Weighted cluster bounds for the periodic Anderson model on the honeycomb lattice at n = 2

Spin-½ electrons move on an infinite two-dimensional lattice with sites A and B in each cell. Each site i also has a second orbital, labelled i′. Each cell's bonds, with the far end's cell offset in brackets, are A–B, B–A(1,0), B–A(0,1). Each site has three bonds.

  H = −Σ_bonds t T_ij + Σ_sites [U₂ d_i′ − v T_ii′],

with T_ij = Σ_σ (c†_iσ c_jσ + h.c.), n_i = n_i↑ + n_i↓ and d_i = n_i↑ n_i↓. Here t = 1, U₂ = 8 and v = 1. There are n = 2 electrons per site, or 4 per cell, and e is the ground-state energy per site. How well do clusters of 2 to 4 sites, and stars, bound e from below?

Bounds are rounded outwards (lower ones down, upper ones up), and levels are rounded down unless marked “about”. Unless stated otherwise, gaps and percentages come from the printed numbers.

Single bonds. Sharing each site's terms equally among its bonds writes H as a sum of two-site operators h.
  3 per cell: h = −T_12 − (1/3)(T_11′ + T_22′) + (8/3)(d_1′ + d_2′). With N = 0 to 8 electrons the lowest levels are 0, −0.5 − (1/6)√13 ≥ −1.1010, −2.1977, −2.2661, −2.1615, −1.2619, −0.0957, 3.5 − (1/6)√29 ≥ 2.6024 and 16/3.
A bond holds N = 4 on average, and that level lies on the levels' lower convex hull, so e ≥ 3/2 × [−2.1615] ≥ −3.2423.

Stars. Give each site its own terms, with μ = 0.5, and half of each of its bonds. Its neighbours then enter through a single orbital 2, with hopping ½√(Σt²).
  Σt² = 3 × 1², so h = −√0.75 T_12 − T_11′ + 8 d_1′ − 0.5(n_1 + n_1′), with lowest levels 0, −1.7387, −3.2623, −3.2667, −2.8834, −1.6246 and 6 for N = 0 to 6.
So e ≥ [2 × (−3.2667) + 0.5 × 4]/2 = −2.2667.

Upper bounds come from trial states. Uncorrelated sites, filled at random so as to minimize just the on-site terms, have energy about −1.5231. A Hartree–Fock state (local spins up to 0.39 per orbital, hardly any net spin) gives e ≤ −2.0050. Separate strips holding 13/15 of the bonds, in matrix-product states of bond dimension 120, give e ≤ −2.0125. A gap is the distance from a lower bound to −2.0125, relative to the energy −1.5231 + 2.0125 = 0.4894 gained over the uncorrelated sites.

Anderson's clusters. Averaging a ground state over the lattice's symmetries keeps its energy and gives equivalent terms equal means. All sites are equivalent. So if a cluster operator h has the same total coefficient, for each type of term, as one cell of H − μ Σ (n_i + n_i′), then 2e − 4μ = ⟨h⟩, which is at least the lowest level λ of h over all sectors of particle number and Sᶻ. Each bound has its own best μ, and a cluster's means refer to a mixture of the lowest states of h with the right density. The table gives the lower bound on e when each total is shared equally, and when the shares are optimized. Sites are named by position, so B10 is site B of cell (1,0).
row | sites | shape | bonds | largest sector | equal weights | optimized | gap | seconds
(a) | A00 B00 A01 | path | 2 | 400 | −2.7412 | −2.5792 | 116% | 0.6
(b) | A00 B00 A01 A10 | star | 3 | 4900 | −2.5542 | −2.2667 | 52% | 48

Number the sites as listed, from 1. Row (a) has bonds 12 23. In its certificate, at μ = 0.53, h is the sum over rows of the coefficient times the average of the operators.
operators | equal share | mean at equal shares (uncertified) | optimized coefficient, rounded
T_ii′, total −2:
  T_11′, T_33′ | 2/3 | 1.03 | −0.09
  T_22′ | 1/3 | 0.57 | −1.91
d_i′, total 16:
  d_1′, d_3′ | 2/3 | 0.01 | 0.91
  d_2′ | 1/3 | 0.01 | 15.09
n_i, total −1.06:
  n_1, n_3 | 2/3 | 1.28 | −0.08
  n_2 | 1/3 | 1.06 | −0.98
n_i′, total −1.06:
  n_1′, n_3′ | 2/3 | 0.74 | −0.11
  n_2′ | 1/3 | 0.91 | −0.95
The terms that leave no choice add −3(T_12 + T_23)/2.
With 0, 1, 2, … electrons the lowest levels are about 0.00, −3.61, −6.94, −7.08, −7.17, −7.249, −7.278, −7.267, −6.87, −6.46, −5.34, −2.62, 11.76. The proved minimum gives e ≥ [−7.2784 + 0.53 × 4]/2 = −2.5792. Equal weights let ⟨T_11′⟩ exceed ⟨T_22′⟩ by 0.46, and the optimum brings both to about 0.85.

Reweighting (a) gains 0.1620, or 22% of its gap at equal weights. By the unrounded bounds of separate runs, reweighting only T_ii′ gives 49% of that gain, only n_i with n_i′ gives 25% and only d_i′ gives 1%. Reweighting all but T_ii′ gives 28%, all but n_i with n_i′ gives 56% and all but d_i′ gives 73%.

The gap 0.5667 of (a) splits among the terms of H by the difference of their uncertified means:
term | coefficient per site | mean in the bound | in the best trial state | part of the gap
T_ii′ | −1 | 0.84947 | 1.21969 | −0.370
T_ij | −1.5 | 1.19473 | 0.58789 | 0.910
d_i′ | 8 | 0.00780 | 0.01112 | 0.027

Result: −2.2667 ≤ e ≤ −2.0125, a gap of 52%. The lower bound comes from the stars, as worked above. The best mean-field energy found, −2.0050, is too high by 0.0075 to 0.2617.